Boundary terms in a cluster bound for the Hubbard model with exchange on the square-kagome lattice at n = 1/4

Spin-½ electrons move on an infinite two-dimensional lattice with sites A, B, C, D, E and F in each cell. Each cell's bonds, with the far end's cell offset in brackets, are of two types:
  α: A–B, A–C, B–D, C–D
  β: A–E, A–F, B–E, C–F, E–C(1,0), E–D(1,0), F–B(0,1), F–D(0,1)
Each site has four bonds.

  H = Σ_bonds [−t T_ij + J S_i·S_j] + Σ_sites U d_i,

with T_ij = Σ_σ (c†_iσ c_jσ + h.c.), n_i = n_i↑ + n_i↓, d_i = n_i↑ n_i↓ and S_i the spin at i. Here t = 1, J = 2 and U = 6. There are n = 1/4 electrons per site, or 3/2 per cell, and e is the ground-state energy per site.

Take the cluster A00 B00 C00 E00 F00, with sites numbered 1 to 5 in that order. Sites are named by position, so B10 is site B of cell (1,0). Which equalities between the means of equivalent operators raise its lower bound on e most, starting from equal weights?

Bounds are rounded outwards (lower ones down, upper ones up). Gaps and percentages come from the printed numbers.

Averaging a ground state over the lattice's symmetries keeps its energy and gives equivalent terms equal means. The equivalent sites are A ~ B ~ C ~ D and E ~ F. So if a cluster operator h has the same total coefficient, for each type of term, as one cell of H − μ Σ n_i, then 6e − 1.5μ = ⟨h⟩, which is at least the lowest level λ of h over all sectors of particle number and Sᶻ. Each bound has its own best μ, and a cluster's means refer to a mixture of the lowest states of h with the right density. The cluster has the bonds α 12 13, β 14 15 24 35. Equal weights give
  h = −2(T_12 + T_13 + T_14 + T_15 + T_24 + T_35) + 8(d_1 + d_2 + d_3) + 6(d_4 + d_5) + 4(S_1·S_2 + S_1·S_3 + S_1·S_4 + S_1·S_5 + S_2·S_4 + S_3·S_5) − μ[(4/3)(n_1 + n_2 + n_3) + (n_4 + n_5)],
and e ≥ −1.1416 at μ ≈ −4.57. The largest sector has 100 states. Some of the means that should agree are (uncertified)
  d_1 0.027, d_2 0.004;
  T_14 0.590, T_24 0.399;
  S_1·S_4 −0.079, S_2·S_4 −0.034;
  n_1 0.399, n_2 0.174.

Upper bounds come from trial states. Uncorrelated sites, filled at random so as to minimize just the on-site terms, have energy 0. A Hartree–Fock state with no appreciable local spins and about equal densities on equivalent sites gives e ≤ −0.8516. Separate strips holding 11/12 of the bonds, in matrix-product states of bond dimension 120, give e ≤ −0.8703. A gap is the distance from a lower bound to −0.8703, relative to the energy 0.8703 gained over the uncorrelated sites.

If operators O₁ and O₂ are equivalent in the lattice, a multiple of O₁ − O₂ may be added to h, and the best one forces ⟨O₁⟩ = ⟨O₂⟩. Below, operators are averaged over the permutations generated by (2 3)(4 5). We write X_ij = Σ_σ (c†_iσ c_jσ + h.c.) n_i,−σ, Y_ij = Σ_σ (c†_iσ c_jσ + h.c.)(n_i,−σ − n_j,−σ)² and R_kij = c†_k↑ c†_k↓ (c_i↓ c_j↑ + c_j↓ c_i↑) + h.c. For the five types of operator whose means disagree most, among simple ones on up to three orbitals, imposing just the most violated relation gives
  n_1 − n_2, with mean 0.225: e ≥ −1.0791;
  T_14 − T_24, with mean 0.191: e ≥ −1.0802;
  Y_14 − Y_24, with mean 0.142: e ≥ −1.1107;
  X_14 − X_24, with mean 0.111: e ≥ −1.1127;
  X_12 − X_21, with mean 0.072: e ≥ −1.1213.
Each step below makes such trials and keeps the best, reoptimizing all coefficients. An arrow is a translation, and ~ another symmetry.
step | O₁ | O₂ | their sites | ⟨O₁⟩, ⟨O₂⟩ before | both after | lower bound | its rise as a share of the starting gap
1 | n_1 | n_2 | A00 ~ B00 | 0.399, 0.174 | 0.252 | −1.0791 | 23%
2 | n_2 n_4 | n_1 n_4 | B00 E00 ~ A00 E00 | 0.077, 0.056 | 0.060 | −1.0757 | 1.3%
3 | R_124 | R_214 | A00 B00 E00 ~ B00 A00 E00 | 0.069, 0.061 | 0.065 | −1.0753 | 0.1%

Steps 2 and 3 bring in operators that h did not contain. Rounded to three decimals, the final certificate, at μ = −4.301, adds to h
  3.834(n_1 − n_2) + 1.706(n_2 n_4 − n_1 n_4) + 0.559(R_124 − R_214).
With 0, 1, 2, … electrons the lowest levels are about 0.000, 0.32, −0.0003, 1.99, 4.40, 15.15, 26.10, 38.69, 53.66, 70.79, 87.61. The proved minimum gives e ≥ [−0.0003 − 4.301 × 1.5]/6 = −1.0753.

Optimizing the weights of H's terms imposes 4 relations and gives −1.0753. Whole families, with P_ij = c†_i↑ c†_i↓ c_j↓ c_j↑ + h.c. and S_ij = ½ c†_i σ c_j + h.c. (σ being the Pauli matrices), add next to nothing to that. The trials were of n_i n_j, P_ij, X_ij, Y_ij, n_i d_j, d_i d_j, n_k T_ij, S_k·S_ij, R_kij, d_k T_ij, n_k S_i·S_j and d_k S_i·S_j, alone and in combination.

The gap 0.2050 of the best bound splits among the terms of H by the difference of their uncertified means:
term | coefficient per site | mean in the bound | in the best trial state | part of the gap
d_i on A, B, C and D | 4 | 0.0088 | 0.0059 | −0.012
d_i on E and F | 2 | 0.0090 | 0.0046 | −0.009
T_ij on α bonds | −2/3 | 0.4823 | 0.4840 | −0.001
S_i·S_j on α bonds | 4/3 | −0.0431 | −0.0306 | 0.017
T_ij on β bonds | −4/3 | 0.4720 | 0.3634 | 0.145
S_i·S_j on β bonds | 8/3 | −0.0451 | −0.0207 | 0.065

Result: −1.0753 ≤ e ≤ −0.8703, a gap of 24%. The lower bound comes from step 3, as worked above. The best mean-field energy found, −0.8516, is too high by 0.0187 to 0.2237.